Energy bounds for the spin-1 Heisenberg chain with copper-mean bonds

An infinite chain has spins Sₙ of length 1 (ħ = 1). A bond of type A adds Sₙ·Sₙ₊₁ to H, and one of type B adds −0.5 Sₙ·Sₙ₊₁. Each site adds (Sᶻₙ)². The letters are those of the infinite word that A → ABB, B → A generates. Bound the ground-state energy per site, e.

Bounds are rounded outwards (lower ones down, upper ones up). Gaps come from the printed bounds.

The word begins ABBAAABBABBABBAAABBAAABB. The letter counts transform by [[1, 1], [2, 0]], with leading eigenvalue 2, so A and B have frequencies 1/2 and 1/2. Counting longer words in the substituted ones gives theirs likewise. Share each term equally among the windows of three spins that hold it. H is the sum of the windows' operators, so e is at least the mean of their lowest levels.

bonds | frequency | operator | lowest level
AA | 1/4 | 0.5 S₁·S₂ + 0.5 S₂·S₃ + (1/3) (Sᶻ₁)² + (1/3) (Sᶻ₂)² + (1/3) (Sᶻ₃)² | −1.0631
AB | 1/4 | 0.5 S₁·S₂ − 0.25 S₂·S₃ + (1/3) (Sᶻ₁)² + (1/3) (Sᶻ₂)² + (1/3) (Sᶻ₃)² | −0.7208
BA | 1/4 | −0.25 S₁·S₂ + 0.5 S₂·S₃ + (1/3) (Sᶻ₁)² + (1/3) (Sᶻ₂)² + (1/3) (Sᶻ₃)² | −0.7208
BB | 1/4 | −0.25 S₁·S₂ − 0.25 S₂·S₃ + (1/3) (Sᶻ₁)² + (1/3) (Sᶻ₂)² + (1/3) (Sᶻ₃)² | −0.2442

So e ≥ −0.6873.

On four spins equal shares give −0.6428. Shares may depend on the word, if they still add up along the chain. These optimized and rounded ones do better:

bonds | frequency | operator | lowest level
AAA | 1/8 | 0.25 S₁·S₂ + 0.5 S₂·S₃ + 0.25 S₃·S₄ + 0.5 (Sᶻ₂)² + 0.5 (Sᶻ₃)² | −0.9501
AAB | 1/8 | 0.25 S₁·S₂ + 0.7 S₂·S₃ − 0.35 S₃·S₄ + 0.5 (Sᶻ₂)² + 0.9 (Sᶻ₃)² + 0.25 (Sᶻ₄)² | −1.0340
ABB | 1/4 | 0.05 S₁·S₂ − 0.1 S₂·S₃ − 0.05 S₃·S₄ + 0.1 (Sᶻ₂)² + 0.25 (Sᶻ₃)² | −0.1143
BAA | 1/8 | −0.35 S₁·S₂ + 0.7 S₂·S₃ + 0.25 S₃·S₄ + 0.25 (Sᶻ₁)² + 0.9 (Sᶻ₂)² + 0.5 (Sᶻ₃)² | −1.0340
BAB | 1/8 | −0.35 S₁·S₂ + 0.9 S₂·S₃ − 0.35 S₃·S₄ + 0.25 (Sᶻ₁)² + 0.9 (Sᶻ₂)² + 0.9 (Sᶻ₃)² + 0.25 (Sᶻ₄)² | −1.1772
BBA | 1/4 | −0.05 S₁·S₂ − 0.1 S₂·S₃ + 0.05 S₃·S₄ + 0.25 (Sᶻ₂)² + 0.1 (Sᶻ₃)² | −0.1143

So e ≥ −0.5816.

From above, cut the chain into blocks in symmetrized ground states, so that cut bonds average to zero. For example, open blocks have ground energies −1.000 for A, −0.186 for B, −2.641 for AAA, −1.954 for AAB, −1.349 for ABB and −1.326 for BAB. Optimized cuts give e ≤ −0.37499 for blocks of up to 2 spins, −0.485 for 4, −0.508 for 6, −0.516 for 8 and −0.522 for 10. With up to six, the main blocks are BAAAB (56.2% of the spins), ABBA (31.2%) and AAA (12.5%), which as rounded add up to 99.9%. After 10 substitutions A and B become blocks of 1365 and 683 spins that tile the chain with the frequencies of A and B. On them, matrix-product states of bond dimension 16 have energies of at most −738.45 and −369.22, so the mean energy over the mean length gives e ≤ −0.540.

In the optimized lower bounds below, each window may pass to the next any operator on their common spins, which can beat the shares printed above. A gap is the distance to −0.540, as a fraction of that bound's depth below the infinite-temperature energy of 2/3.

spins | words | equal shares | gap | optimized | gap | time
3 | 4 | −0.6873 | 12% | −0.631 | 7.5% | 0.2 s
4 | 6 | −0.6428 | 8.5% | −0.579 | 3.2% | 1 s
5 | 7 | −0.620 | 6.6% | −0.561 | 1.7% | 13 s

Hence −0.561 ≤ e ≤ −0.540. The lower bound comes from the optimized windows of five spins in this table, by a separate certificate that is not printed.